Quantum bond vibrations in a C₁₇H₁₃⁺ skeleton with one four-membered ring, one five-membered ring and one six-membered ring

In a Su–Schrieffer–Heeger model without Coulomb terms, 16 π electrons in all, each of spin ½, move on 17 carbon atoms, bonded along 1–2–3–4–5–6–7–8–9–10–11–12–13–9, 5–10, 6–16–17, 7–15–14–8. The one-electron matrix h has −t on each of the 19 bonds, and each t is the coordinate of its own untruncated oscillator, with the potential (t − 1)²/κ and the quantum ω. In units of an unstrained bond's hopping, κ = 0.6 and ω = 0.2. Enclose the ground energy E, counted from the free oscillators' zero-point energy.

Bounds are rounded outwards (lower ones down, upper ones up), and both terms of a bond's energy are rounded so as to lower it. The tables' gaps come from the printed numbers.

At t = 1, det(x + h) = x(x² + x − 1)(x¹⁴ − x¹³ − 17x¹² + 16x¹¹ + 109x¹⁰ − 95x⁹ − 335x⁸ + 264x⁷ + 512x⁶ − 350x⁵ − 363x⁴ + 195x³ + 102x² − 31x − 9). The occupied Hückel levels are −2.561, −1.965, −1.868, −1.548, −1.120, −0.823, −0.618, −0.486, which before rounding give −21.980. A Lewis structure that doubles 2–3, 4–5, 6–7, 8–9, 10–11, 12–13, 14–15, 16–17, at t = 1.6, gives E ≤ −8·2.6 = −20.8.

At any geometry the electrons' energy is at least −tr|X| − μ, with X = h − μ, and tr|X| ≤ tr(A + XA⁻¹X)/2 for every matrix A > 0. That is quadratic in the t's, so H lies above a set of softened harmonic oscillators. For μ = 0 and a diagonal A, each atom adds −A/2. A bond gains −ct², with c the mean of 1/A on its two atoms, and its ground energy is −c/(1 − κc) + (ω/2)(√(1 − κc) − 1).
A = 2.1, as in McClelland's bound, gives E ≥ −17·1.05 − 19(0.6667 + 0.0155) = −30.8118. Better, take A = 1.5 on the two atoms with one bond, 2 on the nine atoms with two bonds and 2.4 on the six atoms with three bonds:
two bonds of type 1–2: c = 7/12, 1 − κc = 13/20, energy −0.8975 − 0.0194
five bonds of type 2–2: c = 1/2, 1 − κc = 7/10, energy −0.7143 − 0.0164
six bonds of type 2–3: c = 11/24, 1 − κc = 29/40, energy −0.6322 − 0.0149
six bonds of type 3–3: c = 5/12, 1 − κc = 3/4, energy −0.5556 − 0.0134
So E ≥ −(2·1.5 + 9·2 + 6·2.4)/2 − 2·0.9169 − 5·0.7307 − 6·0.6471 − 6·0.569 = −30.4839.

From above, relaxing the bonds to t = 1 + κp, with p the bond order, moves the levels to −3.36, −2.60, −2.52, −2.13, −1.61, −1.15, −0.94, −0.78, at an elastic cost of 4.139. From the unrounded levels, that determinant gives E ≤ −26.066, and mixing in states with one phonon and one electron–hole pair gives E ≤ −26.185 (30 ms). The unrounded levels' HOMO–LUMO gap goes from 0.486 to 0.771. The tables give upper minus lower bound relative to the upper bound's gain over Hückel, here 4.205. The choice A = |X|, with μ at the Fermi level, makes the inequality exact at one geometry. At the relaxed one its diagonal is 1.40, 1.92, 1.75, 1.79, 2.03, 2.05, 1.91, 1.93, 2.06, 2.03, 1.68, 1.80, 1.67, 1.61, 1.62, 1.89, 1.44. The first two rows are worked above, and each later bound is a separate certificate with a full matrix A.
A | E ≥ | gap
a number | −30.8118 | 110%
by number of bonds | −30.4839 | 102%
|X| with every t ≈ 1.35 | no bound: the oscillators are unstable | undefined
|X| at the relaxed geometry | −26.711 | 13%
optimized (20 ms) | −26.648 | 11%

At the relaxed geometry the comparison potential touches the true one and is convex, so for classical nuclei that geometry is the global minimum (to 10⁻⁶ in energy). The optimized A leaves frequencies of 0.43 to 0.87 times ω. Against the determinant it loses 0.582, 7.0% of that in the potential's minimum and 93.0% in zero-point energy, while the phonon admixture gains 0.119. Uncertified:
bonds | Hückel p | relaxed t | mean t in the lower bound
1–2 | 0.85 | 1.53 | 1.52
2–3 | 0.51 | 1.26 | 1.27
3–4 | 0.73 | 1.47 | 1.45
4–5, 9–13 | 0.53 | 1.30 | 1.30
5–6 | 0.48 | 1.29 | 1.29
5–10 | 0.51 | 1.32 | 1.31
6–7 | 0.65 | 1.42 | 1.39
6–16 | 0.43 | 1.22 | 1.23
7–8 | 0.33 | 1.17 | 1.19
7–15 | 0.46 | 1.26 | 1.25
8–9 | 0.62 | 1.40 | 1.38
8–14 | 0.48 | 1.27 | 1.25
9–10 | 0.43 | 1.24 | 1.24
10–11 | 0.61 | 1.37 | 1.35
11–12 | 0.62 | 1.36 | 1.36
12–13 | 0.69 | 1.43 | 1.41
14–15 | 0.63 | 1.42 | 1.41
16–17 | 0.89 | 1.56 | 1.54

one change | range of relaxed t | E ≥, relaxed A | E ≥, optimized A | E ≤ | gap
ω = 0.03 | as above | −26.164 | −26.161 | −26.086 | 1.8%
ω = 0.3 | as above | −27.033 | −26.911 | −26.235 | 16%
ω = 0.5 | as above | −27.677 | −27.405 | −26.320 | 25%
ω = 1 | as above | −29.287 | −28.521 | −26.485 | 45%
κ = 0.1 | 1.03 to 1.09 | −22.774 | −22.771 | −22.679 | 13%
κ = 0.2 | 1.06 to 1.18 | −23.563 | −23.555 | −23.379 | 13%
κ = 0.3 | 1.09 to 1.27 | −24.349 | −24.333 | −24.080 | 12%
κ = 1.2 | 1.29 to 2.14 | unstable | −31.275 | −30.444 | 9.8%
κ = 1.5 | 1.36 to 2.44 | unstable | −33.615 | −32.606 | 9.5%